He₂³⁺ along a magnetic field of 2.4e10 T

Nuclei of charges 2 and 2 are fixed on the z axis at −0.025 and 0.025, at distances r₁ and r₂ from the electron. In atomic units the nonrelativistic electron has H = ½(p + A)² − 50000 − 2/r₁ − 2/r₂, with A = 50000(−y, x, 0), so B = 100000, and the lowest Landau level is at 0. In the 3D continuum, enclose E, the lowest level with L_z = 0.

Bounds, including those on constants and percentages, are rounded outwards (lower ones down, upper ones up), as are the least and greatest depths. Gaps and percentages come from the printed numbers.

A share 0.018 of p²/2 holds the united charge's level n = 1 at −8/0.018, and lowers the Landau level by 50000(1 − √0.982) ≈ 452, so E ≥ −897.

The Landau level n costs 100000n. Let Vₙ(z) be the attraction's element between levels 0 and n. A unit charge at the origin has V₀ = √50000·g, with ζ = √50000·|z| and g = √π exp(ζ²) erfc ζ. That peaks at √(50000π) ≤ 397, where (Vₙ/V₀)² = 1/4, 9/64 and 25/256 for n = 1, 2, 3, and falls as 1/|z| − 0.00001/|z|³. On n ≥ 1, a computed matrix norm gives 1/r ≤ 1.61n√B, so the attraction uses at most 4·1.61/√100000 ≤ 0.021 of those levels' cost. Completing the square on them puts E between the lowest levels of the 1D wells V₀ (of all the nuclei) and
  W = V₀ + Y/0.979,  Y = Σ Vₙχₙ over all n ≥ 1.
Freezing z gives χₙ = Vₙ/(100000n), and Schur's test allows the smoothed χₙ = (100000n + ½p_z²)⁻¹Vₙ. The table's Y is summed from unrounded Vₙ.
z | axial attraction | V₀ | V₁ | V₂ | frozen Y | smoothed Y
0 | 160 | 158 | 2.34 | 0.099 | 5.5e-5 | 6.1e-5
0.025 | ∞ | 833 | 396 | 300 | 2.8 | 1.4
0.026 | 2040 | 666 | 245 | 160 | 0.81 | 0.63
0.027 | 1040 | 549 | 157 | 85 | 0.30 | 0.30
0.029 | 537 | 400 | 72.3 | 28 | 0.057 | 0.078
0.033 | 284 | 256 | 21.2 | 4.7 | 0.0046 | 0.0073
0.045 | 129 | 126 | 2.24 | 0.14 | 5.0e-5 | 6.0e-5
0.105 | 40.4 | 40.3 | 0.0478 | 1.9e-4 | 2.3e-8 | 2.3e-8

A well of given area binds most as a delta function. With V₀ ≤ min(397, 1/distance) per unit charge, V₀'s part above 150 has area at most 8 ln(1588/150), and the frozen term adds 0.02, making 18.9 at most. So E ≥ −150 − 18.9²/2 ≥ −329.

The nodes of u″ = −q²u, q² = 2(depth + ε), count the levels below ε. Take ε = −209 with the frozen W's greatest depth in each step, and ε = −115 with V₀'s least. Start from u′(0) = 0, by symmetry, and carry q and u′/u unrounded.
z | greatest | q | final u′/u | least | q | final u′/u
0 to 0.012 | 201 | 4.00i | 0.192 | 157 | 9.17 | −1.01
0.012 to 0.018 | 294 | 13.0 | −0.829 | 199 | 13.0 | −2.03
0.018 to 0.022 | 470 | 22.8 | −2.93 | 292 | 18.8 | −3.48
0.022 to 0.024 | 669 | 30.3 | −4.80 | 468 | 26.6 | −4.93
0.024 to 0.026 | 836 | 35.4 | −7.39 | 665 | 33.2 | −7.20
0.026 to 0.028 | 667 | 30.3 | −9.36 | 463 | 26.4 | −8.72
0.028 to 0.031 | 465 | 22.6 | −11.2 | 312 | 19.8 | −10.2
0.031 to 0.037 | 313 | 14.4 | −13.4 | 188 | 12.1 | −11.8
0.037 to 0.05 | 190 | 6.16i | −15.6 | 105 | 4.47i | −13.6
0.05 to 0.07 | 106 | 14.4i | −16.6 | 65.1 | 9.99i | −15.9
Beyond 0.07 the depths 65.3 and 0 add a node if u′/u < −17.0 and −15.2. With 0 and 1 nodes in z > 0, −209 ≤ E ≤ −115.

With fine steps, and χ₁ to χ_N smoothed and used in the trial f(z)(|0⟩ + Σχₙ|n⟩):
N | lower | upper | gap/binding | seconds
0 | −157.642 | −157.552 | 0.057% | 0.6
1 | −157.630 | −157.593 | 0.023% | 0.6
3 | −157.626 | −157.604 | 0.014% | 0.6
10 | −157.625 | −157.608 | 0.011% | 0.6
40 | −157.624 | −157.609 | 0.0095% | 0.6
Relative gaps use the electron's binding energy at the best upper bound, 157.609, or about 4290 eV. The adiabatic approximation, which keeps V₀ alone, has its level between −157.565 and −157.552. So the fine steps account for a gap of at most 0.0083%, and that approximation misses between 0.027% and 0.046% of the binding. The binding energy is overstated 5.7 times by the shared kinetic energy and 2.1 times by the delta-well inequality.

The adiabatic state has ⟨V₀⟩ ≈ 211 and √⟨z²⟩ ≈ 0.0521 (uncertified), and rms distance from the axis √(2/100000) ≈ 0.00447.

At spacing R the nuclei repel with 4/R:
R | E from | to | total from | to
0.0125 | −194.33 | −194.30 | 125.67 | 125.70
0.025 | −181.85 | −181.82 | −21.85 | −21.82
0.0375 | −169.14 | −169.11 | −62.48 | −62.44
0.05 | −157.63 | −157.60 | −77.63 | −77.60
0.075 | −138.85 | −138.83 | −85.52 | −85.49
0.1 | −124.79 | −124.77 | −84.79 | −84.77
0.2 | −94.45 | −94.43 | −74.45 | −74.43
So the total has a local minimum between R = 0.05 and 0.1. A lone He⁺ with L_z = 0 has its lowest level between −70.40 and −70.38, so at R = 0.075 the ion lies at least 15.0 below that and a distant bare nucleus.